Exactly solvable pieces for the spin-1 Heisenberg model on a five-coordinated tetragonal net, J = (1, 1, 1/3)

Spins 1 sit on an infinite five-coordinated tetragonal net. Its 3D cell has four sites (A1 to A4), and A4(−1,0,−1) is A4 shifted by (−1,0,−1) cells. Each cell's ten bonds form three symmetry classes:
class 1, J₁ = 1: A1–A2, A1–A3, A2–A4(−1,0,−1), A3–A4 (making chains)
class 2, J₂ = 1: A1–A4(−1,0,0), A2–A3(0,1,0) (making dimers)
class 3, J₃ = 1/3: A1–A4(−1,1,0), A1–A4(0,1,1), A2–A3(1,1,0), A2–A3(0,1,−1) (making chains)
H = Σ J Sᵢ·Sⱼ counts each bond once, with ħ = 1. Bound the ground-state energy per site, e.

Decimal bounds are rounded outwards (lower ones down, upper ones up). Gaps and percentages come from the printed numbers.

Let cₖ be the mean of ⟨S·S⟩ over class k. The classes have 1, 1/2 and 1 bonds per site, so e = c₁ + (1/2)c₂ + (1/3)c₃. An operator inequality on a small piece, averaged over its symmetry copies, constrains c₁, c₂ and c₃ in any state. Minimizing e under such constraints gives a lower bound. A piece's sites are numbered as listed, and a sum of spins shares its letter with its quantum number.

Single bonds allow −2 ≤ c₁, c₂, c₃ ≤ 1, so e ≥ −11/3, with the optimum c = (−2, −2, −2).

Stars.
(a) On the three-arm star {A1, A2, A3, A4(−1,0,0)}, K = S₂+S₃+S₄ and T = S₁+K give S₁·K = (1/2)T(T+1) − (1/2)K(K+1) − 1, with minimum −4 at (K, T) = (3, 2) (next −3 at (2, 1), then −2 at (1, 0)). Its bonds 1–2, 1–3 (class 1) and 1–4 (class 2) give 2c₁ + c₂ ≥ −4, which the last optimum's −6 violates.
(b) On the four-arm star {A1, A2, A3, A4(−1,0,0), A4(−1,1,0)}, K = S₂+S₃+S₄+S₅ and T = S₁+K give S₁·K = (1/2)T(T+1) − (1/2)K(K+1) − 1, with minimum −5 at (K, T) = (4, 3) (next −4 at (3, 2), then −3 at (2, 1)). Its bonds 1–2, 1–3 (class 1), 1–4 (class 2) and 1–5 (class 3) give 2c₁ + c₂ + c₃ ≥ −5, which the last optimum's −8 violates.
By (a) and (b), e = (1/6)(2c₁ + c₂) + (1/3)(2c₁ + c₂ + c₃) ≥ −2/3 − 5/3 = −7/3, now at c = (−3/2, −1, −1).

Trial states give upper bounds.
Point the spins in a plane, with A1 at 0°, A2 at 150°, A3 at 180°, A4 at 330°, and turn them by 150°, 45° and 210° per cell along the three axes. Then c₁ = (1/2)cos 150° + (1/2)cos 180°, c₂ = (1/2)cos 75° + (1/2)cos 180° and c₃ = cos 135°, so e ≤ −1.3540.
Put A2 and A3 down and A1 and A4 up, reversing with each step along the second axis. Then 4 of 4, 1 of 2 and 4 of 4 bonds are antiparallel, so c = (−1, 0, −1) and e ≤ −4/3 < −1.3333.
On each antiparallel bond of class 1 or 2, with i up and j down, now apply exp(−2iθ SˣᵢSʸⱼ), and write s = sin θ, u = cos θ. These gates commute, and a partner of spin S shortens a site's mean spin by u^(2S). Summing 2S over a site's partners gives m = 4 (A1, A4) and 6 (A2, A3). With g = uᵐ⁻¹, a gated bond's ⟨S·S⟩ is multiplied by gᵢgⱼ + s(gᵢ + gⱼ), and any other's by u^(2S) for each partner that its ends don't share:
  c₁ = −u⁸ − su³ − su⁵
  c₂ = (1/2)u⁸ − (1/2)u¹⁰ − su⁵
  c₃ = −(1/2)u⁸ − (1/2)u¹²
At s = 0.19, c ≈ (−1.2164, −0.1577, −0.8326) and e ≤ −1.5727.

Each row keeps the pieces above it, except in the last column. Gaps run from the exact fractions above to the −1.5727 of the gated state, relative to its magnitude.
pieces added | inequalities kept for these pieces (the strongest for each left side) | e ≥ | gap | e ≥ from these and single bonds
single bonds | 6 | −3.6667 | 133% | −3.6667
stars | 13 | −2.3334 | 48% | −2.3334
Of the inequalities kept in all rows together, eleven aren't printed above, as no bound in the table needs them.

So −2.3334 ≤ e ≤ −1.5727. The gated state leaves slack 1.4095 in (a) and 1.5769 in (b). Multiplied by 1/6 and 1/3, that is 31% and 69% of the gap of 0.7607. With e ≤ −1.5727, the inequalities above force c₁ ≤ 0.094.

Varying J₃ alone also uses:
  c₂ + 2c₃ ≥ −4, from equal weights on the three-arm star {A1, A4(−1,0,0), A4(−1,1,0), A4(0,1,1)}
  2c₁ + 2c₃ ≥ −5, from equal weights on the four-arm star {A1, A2, A3, A4(−1,1,0), A4(0,1,1)}
  2c₁ + c₂ + 2c₃ ≥ −6, from equal weights on the five-arm star {A1, A2, A3, A4(−1,0,0), A4(−1,1,0), A4(0,1,1)}
The bound is then a broken line:
J₃ | optimal c | e ≥
0 to 1 | (−1, −2, −1) | −2 − J₃
1 to 2 | (−1, −1, −3/2) | −3/2 − (3/2)J₃